Concavity between exact solutions for a sextic potential in four dimensions

(a) A particle in four dimensions has H = −∇² + V with V = r⁶/4 + r⁴ − 22r²/3 (ħ²/2m = 1). E₀ is its lowest energy with angular momentum ℓ = 2. Enclose E₀ using nearby potentials whose lowest states are known in closed form.
(b) As in (a), with V = r⁶ + 2r⁴ − 47r²/3.
(c) As in (a), with V = 9r⁶/4 + 3r⁴ − 24r².

Bounds, including those on roots, are rounded outwards (lower ones down, upper ones up). Gaps and percentages come from the rounded numbers as printed.

(a) Writing ψ = r²Yf(r), with Y a spherical harmonic, makes f a radial function in 8 dimensions, with ∇²f = f″ + 7f′/r and weight r⁷.

Let λ be the coefficient of r² in V, here −22/3. The lowest level E(λ) is a minimum of linear functions, so it is concave. With φ = e^(−r⁴/8 − r²/2),
  Hφ = [(λ + 4)r² + 8]φ
  H(r²φ) = [(λ + 6)r⁴ + 12r² − 16]φ
  H(r⁴φ) = [(λ + 8)r⁶ + 16r⁴ − 40r²]φ
  H(r⁶φ) = [(λ + 10)r⁸ + 20r⁶ − 72r⁴]φ
At λ = −2N − 4, H keeps polynomials of degree N in r², times φ. The N + 1 eigenfunctions so found have at most N nodes, so they are the lowest.

N = 0, λ = −4: E = 8.

N = 1, λ = −6: the matrix [[8, −16], [−2, 12]] has the characteristic polynomial (E − 4)(E − 16), with lowest root 4.

N = 2, λ = −8: the matrix [[8, −16, 0], [−4, 12, −40], [0, −2, 16]] has the characteristic polynomial E³ − 36E² + 272E + 128, with lowest root between −0.4442 and −0.4441.

N = 3, λ = −10: the matrix [[8, −16, 0, 0], [−6, 12, −40, 0], [0, −4, 16, −72], [0, 0, −2, 20]] has the characteristic polynomial (E − 20)(E³ − 36E² + 16E + 1280), with lowest root between −5.3723 and −5.3722.

The chord from N = 1 to 2 lies under the curve, so E₀ ≥ (1/3)(4) + (2/3)(−0.4442) ≥ 1.0372. The chord from N = 3 to 2, continued, lies over it: E₀ ≤ (4/3)(−0.4441) − (1/3)(−5.3723) ≤ 1.1987. The chord from N = 0 to 1, continued, lies over it: E₀ ≤ (5/3)(4) − (2/3)(8) ≤ 1.3334.

A rough trial state does no better. Take f = φ = r³ e^(−3r²/2), so that f′/φ = 3/r − 3r. Averaging over the normalized φ², ⟨rⁿ⁺²⟩/⟨rⁿ⟩ = (n + 14)/6, so ⟨1/r²⟩ = 1/2, ⟨r²⟩ = 7/3, ⟨r⁴⟩ = 56/9 and ⟨r⁶⟩ = 56/3. Then
  kinetic = ⟨9r² − 18 + 9/r²⟩ = 21 − 18 + 9/2 = 15/2
  potential = ⟨r⁶/4 + r⁴ − 22r²/3⟩ = 14/3 + 56/9 − 154/9 = −56/9
and E₀ ≤ 15/2 − 56/9 = 23/18 < 1.2778.

So 1.0372 ≤ E₀ ≤ 1.1987, a gap of 1.7% of the height above the bottom of the well (9.77). Numerically (uncertified) E₀ ≈ 1.08929. On the same scale the lower bound misses it by 0.53%, and the upper bounds 1.1987, 1.3334 and 1.2778 by 1.1%, 2.5% and 1.9%.

(b) Let λ be the coefficient of r² in V, here −47/3. With φ = e^(−r⁴/4 − r²/2),
  Hφ = [(λ + 9)r² + 8]φ
  H(r²φ) = [(λ + 13)r⁴ + 12r² − 16]φ
  H(r⁴φ) = [(λ + 17)r⁶ + 16r⁴ − 40r²]φ
  H(r⁶φ) = [(λ + 21)r⁸ + 20r⁶ − 72r⁴]φ
At λ = −4N − 9, H keeps polynomials of degree N in r², times φ.

N = 0, λ = −9: E = 8.

N = 1, λ = −13: the matrix [[8, −16], [−4, 12]] has the characteristic polynomial E² − 20E + 32, with lowest root 10 − 2√17, between 1.7537 and 1.7538.

N = 2, λ = −17: the matrix [[8, −16, 0], [−8, 12, −40], [0, −4, 16]] has the characteristic polynomial E³ − 36E² + 128E + 1792, with lowest root between −5.2212 and −5.2211.

N = 3, λ = −21: the matrix [[8, −16, 0, 0], [−12, 12, −40, 0], [0, −8, 16, −72], [0, 0, −4, 20]] has the characteristic polynomial E⁴ − 56E³ + 336E² + 11776E − 54272, with lowest root between −12.9702 and −12.9701.

The chord from N = 1 to 2 lies under the curve, so E₀ ≥ (1/3)(1.7537) + (2/3)(−5.2212) ≥ −2.8963. The chord from N = 3 to 2, continued, lies over it: E₀ ≤ (4/3)(−5.2211) − (1/3)(−12.9702) ≤ −2.638. The chord from N = 0 to 1, continued, lies over it: E₀ ≤ (5/3)(1.7538) − (2/3)(8) ≤ −2.4103.

A rough trial state does no better. Take f = φ = r³ e^(−2r²), so that f′/φ = 3/r − 4r. Averaging over the normalized φ², ⟨rⁿ⁺²⟩/⟨rⁿ⟩ = (n + 14)/8, so ⟨1/r²⟩ = 2/3, ⟨r²⟩ = 7/4, ⟨r⁴⟩ = 7/2 and ⟨r⁶⟩ = 63/8. Then
  kinetic = ⟨16r² − 24 + 9/r²⟩ = 28 − 24 + 6 = 10
  potential = ⟨r⁶ + 2r⁴ − 47r²/3⟩ = 63/8 + 7 − 329/12 = −301/24
and E₀ ≤ 10 − 301/24 = −61/24 < −2.5416.

So −2.8963 ≤ E₀ ≤ −2.6380, a gap of 2.0% of the height above the bottom of the well (13.1). Numerically (uncertified) E₀ ≈ −2.81185. On the same scale the lower bound misses it by 0.64%, and the upper bounds −2.6380, −2.4103 and −2.5416 by 1.3%, 3.1% and 2.1%.

(c) Let λ be the coefficient of r² in V, here −24. With φ = e^(−3r⁴/8 − r²/2),
  Hφ = [(λ + 14)r² + 8]φ
  H(r²φ) = [(λ + 20)r⁴ + 12r² − 16]φ
  H(r⁴φ) = [(λ + 26)r⁶ + 16r⁴ − 40r²]φ
  H(r⁶φ) = [(λ + 32)r⁸ + 20r⁶ − 72r⁴]φ
At λ = −6N − 14, H keeps polynomials of degree N in r², times φ.

N = 0, λ = −14: E = 8.

N = 1, λ = −20: the matrix [[8, −16], [−6, 12]] has the characteristic polynomial E(E − 20), with lowest root 0.

N = 2, λ = −26: the matrix [[8, −16, 0], [−12, 12, −40], [0, −6, 16]] has the characteristic polynomial E³ − 36E² − 16E + 3456, with lowest root between −8.9484 and −8.9483.

N = 3, λ = −32: the matrix [[8, −16, 0, 0], [−18, 12, −40, 0], [0, −12, 16, −72], [0, 0, −6, 20]] has the characteristic polynomial E⁴ − 56E³ − 64E² + 22592E − 55296, with lowest root between −18.8916 and −18.8915.

The chord from N = 1 to 2 lies under the curve, so E₀ ≥ (2/3)(−8.9484) ≥ −5.9656. The chord from N = 3 to 2, continued, lies over it: E₀ ≤ (4/3)(−8.9483) − (1/3)(−18.8916) ≤ −5.6338. The chord from N = 0 to 1, continued, lies over it: E₀ ≤ −(2/3)(8) ≤ −5.3333.

A rough trial state does no better. Take f = φ = r⁵ e^(−3r²), so that f′/φ = 5/r − 6r. Averaging over the normalized φ², ⟨rⁿ⁺²⟩/⟨rⁿ⟩ = (n + 18)/12, so ⟨1/r²⟩ = 3/4, ⟨r²⟩ = 3/2, ⟨r⁴⟩ = 5/2 and ⟨r⁶⟩ = 55/12. Then
  kinetic = ⟨36r² − 60 + 25/r²⟩ = 54 − 60 + 75/4 = 51/4
  potential = ⟨9r⁶/4 + 3r⁴ − 24r²⟩ = 165/16 + 15/2 − 36 = −291/16
and E₀ ≤ 51/4 − 291/16 = −87/16 = −5.4375.

So −5.9656 ≤ E₀ ≤ −5.6338, a gap of 2.1% of the height above the bottom of the well (15.8). Numerically (uncertified) E₀ ≈ −5.85660. On the same scale the lower bound misses it by 0.69%, and the upper bounds −5.6338, −5.3333 and −5.4375 by 1.4%, 3.3% and 2.7%.